The occupation of 6a₁ in H₃BF⁻ from density matrices under an energy cap

H₃BF⁻ has B–F in that order along the threefold axis z, and one H in the yz plane. It has B–H = 1.26 Å, B–F = 1.44 Å and ∠HBF = 111°. Ĥ is the Coulomb Hamiltonian of 10 electrons (8 more are frozen) in 8 orbitals: 1e⁴ 5a₁² 2e⁴ of Hartree–Fock (RHF) in aug-cc-pVDZ, and the lowest 3 of the 4 virtual combinations closest to the STO-3G space. Its rounded integrals define a finite-basis problem, not the continuum one. Energies are in mEh, with totals counted from E(RHF) = −125.912 Eh. The Fock levels are 1e −395 (87% on F), 5a₁ −353 (38% on H), 2e −183 (60% on H), 6a₁ 800 (77% on B) and 3e 871 (61% on B). Percentages are uncertified weights of orbitals on sets of like atoms and, below, of vectors in excitations i → a of the RHF determinant (only the largest are listed).

ψ is the lowest of 606 ¹A′ states (in Cs), and A is the occupation of 6a₁, the number of electrons in that orbital. Operators are projected on these states. Enclose ⟨A⟩ in ψ by semidefinite programs over the 583 elements of the one- and two-electron density matrices, given the electron number N, the spin S and an upper bound U on the energy. Bounds are rounded outwards. Widths are taken from the printed bounds; other table entries, intermediate steps and diagnostics use unrounded values.

The one-electron matrix of A has the rounded eigenvalues 0 (×7), 1. Filling the unrounded ones from either end with 5 pairs gives A₋ = 0 ≤ A ≤ A₊ = 2. Every state has ⟨O†O⟩ ≥ 0 for O ~ aa (D), a†a† (Q) and a†a (G), and ⟨O†O + OO†⟩ ≥ 0 for aaa (T1) and a†aa (T2). For O ~ a†a that keep its spin and spatial symmetry, the eigenstate ψ also obeys 13 Brillouin equations ⟨[Ĥ, O]⟩ = 0 (B) and, being the lowest, stability, ⟨[O†, [Ĥ, O]]⟩ ≥ 0 (St). So ⟨A⟩ lies between the extremes of A over all density matrices that pass these tests and have ⟨Ĥ⟩ ≤ U; no gap is needed. With U = −20.19, from full CI, verified dual solutions give these intervals, whose widths are in units of 0.00493, the distance from RHF's 0 to the uncertified true 0.00493:
conditions | largest block | seconds | energy ≥ | ⟨A⟩ | width
D and occupations ≤ 2 | 21 | 0.17 | −5112 | [A₋, A₊] | 410
DQ | 21 | 0.36 | −54 | [A₋, 0.11] | 22
DQG | 34 | 1.0 | −22.1 | [0.001, 0.016] | 3.0
DQG + B | 34 | 0.85 | −22.1 | [0.001, 0.016] | 3.0
DQG + T1 + T2 | 260 | 27 | −20.224 | [0.0041, 0.0059] | 0.37
DQG + T1 + T2 + B | 260 | 25 | −20.224 | [0.0041, 0.0059] | 0.37

B removes under 3% of the DQG width. It cannot raise the energy bound, since the relaxed set is closed under orbital rotations. T1 and T2 take the distance from that bound to U from 1.91 to 0.034, for which a square-root law predicts a width of 0.015×√(0.034/1.91) ≈ 0.0020; it is 0.0018. Keeping occupations between 0 and 2, DQG + B gives [0.000, 0.021] without D, [A₋, 0.040] without Q and [A₋, 0.10] without G.

On states of this N and S, with the squares O†O sorted by O's spin, the DQG certificates read, with rounded multipliers, A − 0.001 ⪰ 0.000857(U − Ĥ) + squares, whose mean in ψ includes 39% from singlet G, 19% from triplet Q and 13% from singlet Q; and 0.016 − A ⪰ 0.00318(U − Ĥ) + squares, whose mean in ψ includes 43% from singlet G, 27% from singlet Q and 12% from triplet G. DQG's extreme one-electron density matrices (uncertified) differ most in:
element | of A | at the minimum | in ψ | at the maximum
6a₁ | 1 | 0.001 | 0.005 | 0.016
5a₁ | 0 | 1.998 | 1.995 | 1.988
1e–3e | 0 | 0.009 | 0.011 | 0.014
5a₁–6a₁ | 0 | 9×10⁻⁵ | 0.0003 | 0.002
The minimum has |⟨[Ĥ, O]⟩| = 0.20 for the rotation of 5a₁ into 6a₁, and a violated doublet T2 condition, led by a†(5a₁) a(5a₁) a(3e). The maximum has |⟨[Ĥ, O]⟩| = 1.3 for the rotation of 5a₁ into 6a₁, and a violated doublet T2 condition, led by a†(3e) a(3e) a(2e).

Looser caps give these intervals, beside the extremes over genuine states under the same cap:
cap U | all ¹A′ states (uncertified) | DQG | DQG + B | DQG + B + St
none | – | [A₋, A₊] | [A₋, A₊] | [A₋, A₊]
0 (RHF) | [0.000, 0.048] | [A₋, 0.058] | [A₋, 0.058] | [A₋, 0.058]
−19.9 (CISD) | [0.0028, 0.0077] | [0.001, 0.017] | [0.001, 0.017] | [0.001, 0.017]
−20.19 (full CI) | [0.00454, 0.00533] | [0.001, 0.016] | [0.001, 0.016] | [0.001, 0.016]